A particle in a polyiamond of 39 triangles

·· ·· ·· ·· ▲A ▼B ▲C ▼D ▲E ··
·· ▲F ▼G ▲H ▼I ▲J ▼K ▲L ▼M ··
·· ▼N ▲O ▼P ▲Q ▼R ▲S ▼T ▲U ▼V
▼W ▲X ▼Y ▲Z ▼a ▲b ▼c ▲d ▼e ▲f
·· ·· ·· ▼g ▲h ▼i ▲j ▼k ▲l ▼m

These equilateral triangles of side 1 are joined along their common edges. Bound the lowest eigenvalue λ₁ of the continuum −∇² with hard walls. Which corners limit the accuracy?

Bounds are rounded outwards (lower ones down, upper ones up), and the tabulated levels μ are rounded down. Gaps come from the printed bounds.

The area is 39√3/4, so Faber–Krahn gives λ₁ ≥ 1.075. Along the three lattice directions, chord lengths ℓ are at most (5, 5, 5) in R, S, T and c; (5, 5, 4) in J, K, L, Q, Z, a and b; (5, 4, 4) in I, O, P, Y, g, h and i. Each chord costs at least π²/ℓ², |∇ψ|² is 2/3 of the three squared derivatives' sum, and no triangle, listed or not, has a smaller Σ1/ℓ² than the first, so λ₁ ≥ (2π²/3)(1/25 + 1/25 + 1/25) ≥ 0.7895.

Crouzeix–Raviart functions are linear on each triangle and match only at edge midpoints. Their lowest level μ obeys μu = 16u − 4s, where s sums u over the other edges of an edge's two triangles. By Collatz–Wielandt, the largest s/u for any positive u on the 49 inner edges bounds μ from below:

edge | u | s | s/u ≤
AB | 17 | 38 + 24 = 62 | 3.648
AI | 38 | 17 + 55 + 69 = 141 | 3.711
BC | 24 | 17 + 22 + 48 = 87 | 3.625
CD | 22 | 24 + 48 + 10 = 82 | 3.728
CK | 48 | 24 + 22 + 72 + 61 = 179 | 3.730
DE | 10 | 22 + 13 = 35 | 3.500
EM | 13 | 10 + 38 = 48 | 3.693
FG | 13 | 12 + 35 = 47 | 3.616
FN | 12 | 13 + 31 = 44 | 3.667
GH | 35 | 13 + 55 + 62 = 130 | 3.715
HI | 55 | 38 + 35 + 62 + 69 = 204 | 3.710
HP | 62 | 35 + 55 + 59 + 82 = 231 | 3.726
IJ | 69 | 38 + 55 + 72 + 90 = 255 | 3.696
JK | 72 | 48 + 69 + 90 + 61 = 268 | 3.723
JR | 90 | 69 + 72 + 96 + 98 = 335 | 3.723
KL | 61 | 48 + 72 + 38 + 67 = 225 | 3.689
LM | 38 | 13 + 61 + 67 = 141 | 3.711
LT | 67 | 61 + 38 + 86 + 62 = 247 | 3.687
NO | 31 | 12 + 59 + 44 = 115 | 3.710
OP | 59 | 62 + 31 + 44 + 82 = 219 | 3.712
OY | 44 | 31 + 59 + 27 + 47 = 164 | 3.728
PQ | 82 | 62 + 59 + 96 + 88 = 305 | 3.720
QR | 96 | 90 + 82 + 88 + 98 = 358 | 3.730
Qa | 88 | 82 + 96 + 68 + 81 = 327 | 3.716
RS | 98 | 90 + 96 + 86 + 93 = 365 | 3.725
ST | 86 | 67 + 98 + 93 + 62 = 320 | 3.721
Sc | 93 | 98 + 86 + 84 + 76 = 344 | 3.699
TU | 62 | 67 + 86 + 30 + 48 = 231 | 3.726
UV | 30 | 62 + 48 = 110 | 3.667
Ue | 48 | 62 + 30 + 55 + 31 = 178 | 3.709
WX | 8 | 27 | 3.375
XY | 27 | 44 + 8 + 47 = 99 | 3.667
YZ | 47 | 44 + 27 + 68 + 36 = 175 | 3.724
Za | 68 | 88 + 47 + 36 + 81 = 252 | 3.706
Zg | 36 | 47 + 68 + 18 = 133 | 3.695
ab | 81 | 88 + 68 + 84 + 62 = 302 | 3.729
bc | 84 | 93 + 81 + 62 + 76 = 312 | 3.715
bi | 62 | 81 + 84 + 31 + 33 = 229 | 3.694
cd | 76 | 93 + 84 + 55 + 50 = 282 | 3.711
de | 55 | 48 + 76 + 50 + 31 = 205 | 3.728
dk | 50 | 76 + 55 + 29 + 24 = 184 | 3.680
ef | 31 | 48 + 55 + 11 = 114 | 3.678
fm | 11 | 31 + 10 = 41 | 3.728
gh | 18 | 36 + 31 = 67 | 3.723
hi | 31 | 62 + 18 + 33 = 113 | 3.646
ij | 33 | 62 + 31 + 29 = 122 | 3.697
jk | 29 | 50 + 33 + 24 = 107 | 3.690
kl | 24 | 50 + 29 + 10 = 89 | 3.709
lm | 10 | 11 + 24 = 35 | 3.500

So μ ≥ 16 − 4×179/48 = 13/12, from CK and QR. Liu's bound 1/λ₁ ≤ 1/μ + (0.1893h)² allows for what such functions miss on triangles of side h. With h = 1 it gives λ₁ ≥ 1.042. From above, take a continuous piecewise linear ψ with these values on the lattice with h = 1/2, where dots lie on the wall:

                     ·   ·   ·   ·   ·
                   ·   4   5   4   2   ·
         ·   ·   ·   6   9   9   6   2   ·
       ·   3   6   9  13  13  11   5   ·
     ·   3   7  12  16  17  15  10   ·   ·   ·
       ·   5  11  16  19  19  15   9   3   ·
 ·   ·   ·   7  13  17  19  18  13   7   ·
   ·   1   3   8  13  16  16  14  10   5   ·
     ·   ·   ·   6  10  12  12   9   6   2   ·
               ·   4   6   6   6   4   2   ·
                 ·   ·   ·   ·   ·   ·   ·

With Σψ² = 6595 and Σψψ′ = 18160 over neighbouring pairs, λ₁ ≤ 32(19785 − 18160)/(19785 + 18160) ≤ 1.371. On finer meshes, the same two methods give:

h | edges | μ | lower | upper | gap/upper | time
1/2 | 215 | 1.234 | 1.220 | 1.359 | 10% | 10 ms
1/4 | 898 | 1.266 | 1.262 | 1.312 | 3.8% | 20 ms
1/8 | 3668 | 1.278 | 1.277 | 1.296 | 1.5% | 50 ms
1/16 | 14824 | 1.28339 | 1.2831 | 1.2902 | 0.55% | 0.7 s (also bounding λ₂ to λ₅)

The finest mesh also proves λ₂ ≥ ρ = 3. For a normalized trial state u of energy Λ < ρ and a field σ with div σ = −Λu, let η² = ∫|σ − ∇u|². Lehmann–Goerisch gives 1/λ₁ ≤ 1/Λ + ρη²/(Λ²(ρ − Λ)).

degree | triangles | η² | lower | upper Λ | gap/upper | time
2 | 156 | 0.013 | 1.273 | 1.296 | 1.8% | 20 ms
4 | 156 | 0.0031 | 1.2831 | 1.2886 | 0.43% | 30 ms
2 | 280, graded | 0.00174 | 1.2851 | 1.2882 | 0.24% | 20 ms
4 | 404, graded | 1.5×10⁻⁵ | 1.286600 | 1.286627 | 0.0021% | 50 ms

At a corner of angle θ, ψ grows as r to the power 180°/θ. With degree 4 and no grading, the small triangles that touch singular corners hold these shares of η²:

corner shared by | angle | exponent | share
LMTUV | 300° | 3/5 | 61.7%
NOWXY | 300° | 3/5 | 19.2%
AGHI | 240° | 3/4 | 8.5%
XYZg | 240° | 3/4 | 5.6%
UVef | 240° | 3/4 | 4.5%
the other nine together | – | – | 0.2%

The rest of the mesh holds 0.3%.